Free energy of the four-level solid-on-solid model on the PtS net

The infinite PtS net has sites A, B, C and D in each cell (x,y,z). The bonds are A–B, A–B(−1,0,0), A–D(0,0,−1), A–D(−1,0,−1), B–C, B–C(0,−1,0), C–D, C–D(0,1,0) and their translates, where a bare letter means cell 0. Each site has a height h = 0 to 3, with steps gᵢⱼ = |hᵢ − hⱼ|, and eᵢ is 1 at either wall (h = 0 or 3) and 0 between them. The Boltzmann weight has a factor (1/2)^gᵢⱼ for each bond and (1/2)^eᵢ for each site. Z sums these weights on a box of N sites with free boundaries. Bound p = lim (ln Z)/N, which is −βf per site.

Bounds are rounded outwards (lower ones down, upper ones up), and the gaps between them come from the printed numbers.

Give the states 0, 1, 2, 3 independent probabilities (1/258, 4/43, 75/86, 4/129) on every site. By Gibbs–Bogoliubov, p is at least any state's entropy plus its mean log weight, here 0.4695 + 0.4857 ln(1/2) + (3/86) ln(1/2), so p ≥ 0.1086.

Order the sites by z, then y, then x, then letter, and write the weight as a product of one factor W per site, which depends on that site and on a few earlier ones, its shield. Summing over the last site turns its W into a number R(shield), and so on backwards, so each site multiplies Z by between min R and max R. Moving a positive factor from some sites in one W to their translates in another leaves p unchanged, and can make R more even. Each site is numbered 0, and its shield 1, 2, … is the first k of its list, but always includes those before the semicolon, with which it interacts.
A: B(−1,0,0), D(0,0,−1), D(−1,0,−1); C(0,−1,0), D(1,0,−1), C(1,−1,0)
B: A, C(0,−1,0); D(1,0,−1), D(0,0,−1), C(1,−1,0), D(0,1,−1)
C: B; C(0,−1,0), D(0,1,−1), D(−1,0,0), D(1,1,−1), D(−1,1,−1)
D: C, C(0,−1,0); D(−1,0,0), C(1,−1,0), D(−2,0,0), C(2,−1,0)
Shield states are listed up to reflecting the heights.

With nothing moved, only the sites that interact with site 0 matter.
A: W = (1/2)^(e₀ + g₀₁ + g₀₂ + g₀₃). The 32 sums run from R(003) = 2×1/16 + 1/32 + 1/128 = 21/128 to R(111) = 1/16 + 1 + 1/8 + 1/128 = 153/128.
B: W = (1/2)^(e₀ + g₀₁ + g₀₂), so R(00) = 1/2 + 1/4 + 1/16 + 1/128 = 105/128, R(01) = R(10) = 1/4 + 1/2 + 1/8 + 1/64 = 57/64, R(02) = R(13) = 1/8 + 2×1/4 + 1/32 = 21/32, R(03) = 2×1/16 + 2×1/8 = 3/8, R(11) = 1/8 + 1 + 1/4 + 1/32 = 45/32, R(12) = 2×1/16 + 2×1/2 = 9/8.
C: W = (1/2)^(e₀ + g₀₁), so R(0) = 2×1/2 + 1/4 + 1/16 = 21/16, R(1) = 1/4 + 1 + 1/2 + 1/8 = 15/8.
D: W = (1/2)^(e₀ + g₀₁ + g₀₂), so R(00) = 1/2 + 1/4 + 1/16 + 1/128 = 105/128, R(01) = R(10) = 1/4 + 1/2 + 1/8 + 1/64 = 57/64, R(02) = R(13) = 1/8 + 2×1/4 + 1/32 = 21/32, R(03) = 2×1/16 + 2×1/8 = 3/8, R(11) = 1/8 + 1 + 1/4 + 1/32 = 45/32, R(12) = 2×1/16 + 2×1/2 = 9/8.
Hence 21/128 × 3/8 × 21/16 × 3/8 ≤ e^(4p) ≤ 153/128 × 45/32 × 15/8 × 45/32, and −0.875 ≤ p ≤ 0.373.

At k = 1, move factors from 2 of A to 0 of D; 3 of A to 0 of D; 1 of B to 0 of A; 2 of B to 0 of C; 1 of C to 0 of B; 1 of D to 0 of C and 2 of D to 0 of C.
A: W = (1/2)^(e₀ + g₀₁ + g₀₂ + g₀₃) · (5/3)^(e₂ + e₃) · (4/7)^e₀. The 32 sums run from R(013) = 0.02976 + 0.20833 + 0.10417 + 0.01488 ≈ 0.3571 to R(000) = 0.794 + 0.347 + 0.043 + 0.002 = 1.186.
B: W = (1/2)^(2e₀ + g₀₁ + g₀₂) · (7/4)^(e₁ + e₂), so R(00) = 2×0.766 + 0.191 + 0.012 = 1.735, R(01) = R(10) = 2×0.2188 + 0.8750 + 0.0137 ≈ 1.326, R(02) = R(13) = 0.109 + 2×0.438 + 0.027 = 1.012, R(03) = 2×0.0957 + 2×0.3828 = 0.9570, R(11) = 0.0625 + 1 + 0.2500 + 0.0156 ≈ 1.328, R(12) = 2×0.0313 + 2×0.5000 ≈ 1.063.
C: W = (1/2)^(3e₀ − e₁ + g₀₁) · (4/7)^e₀, so R(0) = 1/7 + 1 + 1/2 + 1/56 = 93/56, R(1) = 1/28 + 1 + 1/2 + 1/56 = 87/56.
D: W = (1/2)^(e₀ − e₁ − e₂ + g₀₁ + g₀₂) · (3/5)^(2e₀), so R(00) = 18/25 + 1 + 1/4 + 9/800 = 317/160, R(01) = R(10) = 9/50 + 1 + 1/4 + 9/800 = 1153/800, R(02) = R(13) = 9/100 + 2×1/2 + 9/400 = 89/80, R(03) = 2×9/100 + 2×1/2 = 59/50, R(11) = 9/200 + 1 + 1/4 + 9/800 = 209/160, R(12) = 2×9/400 + 2×1/2 = 209/200.
Hence, rounding outwards, 0.3571 × 0.9570 × 87/56 × 209/200 ≤ e^(4p) ≤ 1.186 × 1.735 × 93/56 × 317/160, and −0.148 ≤ p ≤ 0.479.

Next, arbitrary moved factors are optimized for each side separately, the lower one by a local search. The upper bound is then the Markov entropy decomposition, which replaces the entropy per site by that of a site given its shield. Gaps are relative to Δ = p + 0.6931, the gain over uniformly random states, which is 0.855 at the midpoint of the best bounds.
k | shield states | p ≥ | p ≤ | gap/Δ | time
1 | 50 | 0.130 | 0.297 | 20% | 0.3 s
2 | 56 | 0.131 | 0.272 | 16% | 0.4 s
3 | 128 | 0.131 | 0.238 | 13% | 0.5 s
4 | 512 | 0.139 | 0.198 | 6.9% | 1 s
5 | 2,048 | 0.139 | 0.190 | 6.0% | 5 s
6 | 8,192 | 0.139 | 0.184 | 5.3% | 30 s

The Bethe approximation, 0.1531, is not excluded by the bounds. At k = 4, the upper bound is 0.373 with nothing moved, 0.297 with one-site factors and 0.198 with pairs, as with all factors.

The local distribution that attains the k = 6 upper bound has, uncertified, ⟨gᵢⱼ⟩ = 0.322 and ⟨eᵢ⟩ = 0.043, against 0.243 and 0.035 in the product state. With the weight (1/2)^(eᵢ) changed to w^(eᵢ), the bounds on p are these.
w | product state ≥ | k = 4 ≥ | k = 4 ≤
1/5 | 0.088 | 0.116 | 0.174
1/3 | 0.097 | 0.128 | 0.184
2/5 | 0.101 | 0.133 | 0.189
1/2 | 0.108 | 0.139 | 0.198
3/5 | 0.115 | 0.144 | 0.208
2/3 | 0.120 | 0.147 | 0.215
4/5 | 0.131 | 0.156 | 0.233